A trapped particle with a non-parabolic dispersion

(a) A particle in three dimensions has the energy K + 4r², with ħ = 1 and K = 16√(1 + p²) − 8/√(1 + p²), where p is the size of its momentum. Enclose its lowest level, written 4E₀.
(b) As in (a), with K = 16√(1 + p²) − 16/√(1 + p²).
(c) As in (a), with K = 16√(1 + p²) − 64/√(1 + p²).

Bounds are rounded outwards (lower ones down, upper ones up). Gaps and percentages come from the rounded numbers as printed.

(a) In momentum space the trap acts as the kinetic energy and K as the potential. Renaming p as r and dividing by 4 gives H = −∇² + V. Here V = 4√(1 + r²) − 2/√(1 + r²). The ground state has no node, so work among radial states. Here ∇²ψ = ψ″ + 2ψ′/r, with weight r². Put y = 1/√(1 + r²) ∈ (0, 1], so that y′ = −ry³, r² = 1/y² − 1 and V = 4/y − 2y.

For real W(r), integrating ‖ψ′ + Wψ‖² by parts gives H = A†A + U, with A = d/dr + W and U = V + div W − W², where div W = W′ + 2W/r. As A†A ≥ 0, E₀ ≥ inf U, and a number lies under U if the difference can be written with no negative term.

With W = ary, U = 4/y − a² + (2a − 2)y + a²y² + ay³, and inf U is largest near a = 1.72. For W = 5ry/3,
  div W = 10y/3 + 5y³/3 and W² = 25/9 − 25y²/9
  U = 4/y − 25/9 + 4y/3 + 25y²/9 + 5y³/3
  y(U − 23/4) = 4 − 307y/36 + 4y²/3 + 25y³/9 + 5y⁴/3 = y(y − 2/3)²(5 + 5y/3) + (1849/256)(y − 32/43)² + 253y²/6912 ≥ 0
so E₀ ≥ 23/4 = 5.75.

Upper bound. The mean energy of any trial state is at least E₀. Take ψ = φ = y⁴, so that ψ′/φ = −4ry². Averaging over the normalized φ², ⟨yⁿ⁺²⟩/⟨yⁿ⟩ = (n + 5)/(n + 8) and ⟨y⟩ = 256/(105π) (a ratio of beta functions), so ⟨1/y⟩ = 64/(15π), ⟨y⟩ = 256/(105π), ⟨y²⟩ = 5/8 and ⟨y⁴⟩ = 7/16. Then
  kinetic = ⟨16y² − 16y⁴⟩ = 10 − 7 = 3
  potential = ⟨4/y − 2y⟩ = 256/(15π) − 512/(105π) = 256/(21π)
and E₀ ≤ 3 + 256/(21π) < 6.89.

So 5.75 ≤ E₀ ≤ 6.89, a gap of 27% of the zero-point energy (4.24). Numerically (uncertified) E₀ ≈ 6.241. On the same scale the lower bound misses it by 12%, and the upper by 15%.

(b) Here V = 4√(1 + r²) − 4/√(1 + r²). Put y = 1/√(1 + r²) ∈ (0, 1], so that y′ = −ry³, r² = 1/y² − 1 and V = 4/y − 4y.

With W = ary, U = 4/y − a² + (2a − 4)y + a²y² + ay³, and inf U is largest near a = 1.88. For W = 2ry,
  div W = 4y + 2y³ and W² = 4 − 4y²
  U = 4/y − 4 + 4y² + 2y³
  y(U − 217/50) = 4 − 417y/50 + 4y³ + 2y⁴ = (y − 7/10)²(178/25 + 34y/5 + 2y²) + (71/50)(y − 3/5)² ≥ 0
so E₀ ≥ 217/50 = 4.34.

With W = r(ay + by²), U = 4/y − a² + (−2ab + 2a − 4)y + (a² − b² + b)y² + (2ab + a)y³ + (b² + 2b)y⁴, and inf U is largest near a = 2.91 and b = −1.35. For W = r(17y/6 − 5y²/4),
  div W = 17y/3 − 5y²/4 + 17y³/6 − 5y⁴/2 and W² = 289/36 − 85y/12 − 931y²/144 + 85y³/12 − 25y⁴/16
  U = 4/y − 289/36 + 35y/4 + 751y²/144 − 17y³/4 − 15y⁴/16
  y(U − 14/3) = 4 − 457y/36 + 35y²/4 + 751y³/144 − 17y⁴/4 − 15y⁵/16 = (y − 2/3)²[(1 − y)(293/36 + 103y/16 + 15y²/16) + 161/216] + (1/24)(y − 10/9)² ≥ 0
so E₀ ≥ 14/3 > 4.66.

Upper bound. Take ψ = φ = y⁴, so that ψ′/φ = −4ry². Averaging over the normalized φ², ⟨yⁿ⁺²⟩/⟨yⁿ⟩ = (n + 5)/(n + 8) and ⟨y⟩ = 256/(105π) (a ratio of beta functions), so ⟨1/y⟩ = 64/(15π), ⟨y⟩ = 256/(105π), ⟨y²⟩ = 5/8 and ⟨y⁴⟩ = 7/16. Then
  kinetic = ⟨16y² − 16y⁴⟩ = 10 − 7 = 3
  potential = ⟨4/y − 4y⟩ = 256/(15π) − 1024/(105π) = 256/(35π)
and E₀ ≤ 3 + 256/(35π) < 5.33.

So 4.66 ≤ E₀ ≤ 5.33, a gap of 14% of the zero-point energy. Numerically (uncertified) E₀ ≈ 4.799. On the same scale the lower bounds 4.34 and 4.66 miss it by 9.6% and 2.9%, and the upper by 11%.

(c) Here V = 4√(1 + r²) − 16/√(1 + r²). Put y = 1/√(1 + r²) ∈ (0, 1], so that y′ = −ry³, r² = 1/y² − 1 and V = 4/y − 16y.

With W = ary, U = 4/y − a² + (2a − 16)y + a²y² + ay³, and inf U is largest near a = 2.74. For W = 14ry/5,
  div W = 28y/5 + 14y³/5 and W² = 196/25 − 196y²/25
  U = 4/y − 196/25 − 52y/5 + 196y²/25 + 14y³/5
  y(U + 119/25) = 4 − 77y/25 − 52y²/5 + 196y³/25 + 14y⁴/5 = (y − 3/4)²(417/200 + 301y/25 + 14y²/5) + 4(y − 269/320)² + 3/5120 ≥ 0
so E₀ ≥ −119/25 = −4.76.

Upper bound. Take ψ = φ = y⁴, so that ψ′/φ = −4ry². Averaging over the normalized φ², ⟨yⁿ⁺²⟩/⟨yⁿ⟩ = (n + 5)/(n + 8) and ⟨y⟩ = 256/(105π) (a ratio of beta functions), so ⟨1/y⟩ = 64/(15π), ⟨y⟩ = 256/(105π), ⟨y²⟩ = 5/8 and ⟨y⁴⟩ = 7/16. Then
  kinetic = ⟨16y² − 16y⁴⟩ = 10 − 7 = 3
  potential = ⟨4/y − 16y⟩ = 256/(15π) − 4096/(105π) = −768/(35π)
and E₀ ≤ 3 − 768/(35π) < −3.98.

So −4.76 ≤ E₀ ≤ −3.98, a gap of 10% of the zero-point energy (7.64). Numerically (uncertified) E₀ ≈ −4.363. On the same scale the lower bound misses it by 5.2%, and the upper by 5.0%.